An acceptor in a spherical valence band in an exchange field

The Luttinger parameters are γ₁ = 1 and γ₂ = γ₃ = 0.4. With spin-3/2 matrices J, in effective atomic units, H = p² − 0.4(p·J)² − 0.2J_z − 1/r. Enclose E, the lowest level with F_z = L_z + J_z = 3/2 and even parity, in the 3D continuum.

Bounds are rounded outwards (lower ones down, upper ones up). Gaps and percentages come from the printed numbers.

The bands' inverse masses are 0.2 and 1.8. At p = 0 the states J_z = 3/2, 1/2, −1/2, −3/2 have energies −0.3, −0.1, 0.1 and 0.3, so the lowest edge is E₀ = −0.3. The kinetic energy is ½p·Gp for a 12×12 matrix G, whose symmetric choice has eigenvalues −0.6 (×4), 1.4 (×6) and 3 (×2). The momenta commute, so 0.8iε_abc J_c can be added to G_ab for free, which makes them 0.2 (×10) and 5 (×2).

The kinetic energy is at least 0.1p², and the sector's lowest Coulomb level has n = 1, so E ≥ −1/(2·0.2·1²) − 0.3 ≥ −2.800. From above, the trial function e^(−λr) with nℓ, m, spin = 1s, 0, 3/2 has ⟨H⟩ = 0.5λ² − λ − 0.3, and λ = 1 gives E ≤ −0.8.

To prove E ≥ ε, show that H − ε has no negative eigenvalue. For a share t of the kinetic energy, write H − ε = [t(p² + λ²)/2 − 1/r] + W. The bracket is diagonal in the Sturmians, which are Coulomb functions with the common exponent λ and ⟨1/r⟩ = 1. Its entries are tλn − 1, with n = radial nodes + ℓ + 1, so only the first few are negative. W is a sum of squares ‖Xψ‖². Projecting each Xψ on a few Sturmians can only lower it, and leaves a finite matrix (Bazley–Fox).

Take t = 0.19, λ = 3.9 and ε = −1.745, so that W = ½p·(G − 0.19)p + diag(0.00005, 0.20005, 0.40005, 0.60005). Drop the last term, which is positive. Let c₁ to c₁₀ be ψ's coefficients on (nℓ, m, spin) = (1s, 0, 3/2), (2s, 0, 3/2), (3s, 0, 3/2), (3d, 2, −1/2), (3d, 1, 1/2), (3d, 0, 3/2), (4s, 0, 3/2), (4d, 2, −1/2), (4d, 1, 1/2), (4d, 0, 3/2). The bracket is nonnegative on all others, and on these it gives
  −0.259c₁² + 0.482c₂² + 1.223c₃² + 1.223c₄² + 1.223c₅² + 1.223c₆² + 1.964c₇² + 1.964c₈² + 1.964c₉² + 1.964c₁₀².
Projected on n ≤ 3, the term in p·(G − t)p adds
  1.422(c₁ + (√2/3)c₂ − (√3/3)c₃ + 1.140c₄ − 1.140c₅ + (80√6/243)c₆ − (1/3)c₇ + 0.4656c₈ − 0.4656c₉ + 0.3292c₁₀)²
  + 1.580(c₂ − (√2/2)c₇ + (80/81)c₈ − (80/81)c₉ + (40√2/81)c₁₀)²
  + 0.04651(c₄ − 0.4969c₅ + 0.3514c₆ + (√6/6)c₈ − 0.2029c₉ + 0.1434c₁₀)²
  + 0.03503(c₅ − 0.2347c₆ + (√6/6)c₉ − 0.09583c₁₀)²
  + 0.02728(c₆ + (√6/6)c₁₀)²
  + 0.03876(c₈ − 0.4969c₉ + 0.3514c₁₀)²
  + 0.02919(c₉ − 0.2347c₁₀)²
  + 0.02274(c₁₀)².
The sum has the diagonal 1.16, 2.38, 1.70, 3.12, 3.12, 2.18, 2.91, 3.86, 3.86, 2.92. Eliminating c₁₀ down to c₁ gives the pivots 2.92, 3.26, 2.76, 2.25, 2.07, 2.23, 1.80, 1.32, 0.970, 0.020. With no negative pivots, E ≥ −1.745.

Now every square is projected on n ≤ N + 1 and ℓ ≤ max ℓ + 1. The upper bound is Rayleigh–Ritz's on n ≤ N, with its own λ, and both are checked in interval arithmetic.
N | max ℓ | functions | λ | t | lower | upper | gap/binding | seconds, given λ
1 | 0 | 1 | 4 | 0.18 | −1.75 | −0.80 | 0.78 | 0.04
2 | 1 | 2 | 3.5 | 0.198 | −1.624 | −0.80 | 0.67 | 0.04
3 | 2 | 6 | 3.5 | 0.198 | −1.552 | −1.463 | 0.073 | 0.04
5 | 4 | 18 | 3.5 | 0.198 | −1.5346 | −1.513 | 0.018 | 0.04
7 | 5 | 34 | 3.5 | 0.198 | −1.5298 | −1.5212 | 0.0070 | 0.04
10 | 6 | 74 | 3.5 | 0.198 | −1.5272 | −1.5242 | 0.0024 | 0.06
14 | 7 | 122 | 3.5 | 0.198 | −1.52606 | −1.52500 | 8.7e-4 | 0.09
20 | 8 | 242 | 3.5 | 0.198 | −1.52555 | −1.52517 | 3.1e-4 | 0.3
28 | 10 | 442 | 3.5 | 0.198 | −1.52536 | −1.525224 | 1.1e-4 | 0.6
36 | 12 | 698 | 3.5 | 0.198 | −1.525296 | −1.525231 | 5.3e-5 | 2
The binding energy obeys 1.225231 ≤ E₀ − E ≤ 1.225296, and relative gaps use its lower end. The earlier lower bounds fall short of the best upper one by 104% (heaviest mass) and 18% (the worked projection).

Keeping only the lowest angular momenta, at N = 20 and the same λ, with t searched afresh:
max ℓ | its weight in ψ at N = 36 (uncertified) | lower | upper
0 | 0.7221 | −1.63 | −0.79
2 | 0.2776 | −1.52564 | −1.5240
4 | 2.1e-4 | −1.52555 | −1.52517
6 | 6.6e-9 | −1.52555 | −1.52517

The best Ritz function's moments (uncertified), with the first trial's in brackets, are ⟨1/r⟩ ≈ 2.57 (1.00), ⟨r⟩ ≈ 0.648 (1.50), ⟨p²⟩ ≈ 11.0 (1.00), ⟨J_z⟩ ≈ 1.21 (1.50) and ⟨J_z²⟩ ≈ 1.84 (2.25).

Varying the coefficient of −J_z:
coefficient of −J_z | E₀ | binding at least | at most
0 | 0 | 1.2900 | 1.2903
0.1 | −0.15 | 1.2560 | 1.2563
0.2 | −0.3 | 1.2252 | 1.2253
0.4 | −0.6 | 1.1712 | 1.1715
0.8 | −1.2 | 1.0861 | 1.0864

The sector's lowest level of H + gJ_z is concave in g, and its slope is the mean ⟨J_z⟩. So the chords between lower bounds at ±g and E ≤ −1.525231 enclose that mean.
g | lower at g | lower at −g | mean ≥ | ≤
0.06 | −1.453454 | −1.598117 | 1.196 | 1.215
0.006 | −1.518066 | −1.532544 | 1.194 | 1.219
0.0006 | −1.524572 | −1.526029 | 1.09 | 1.33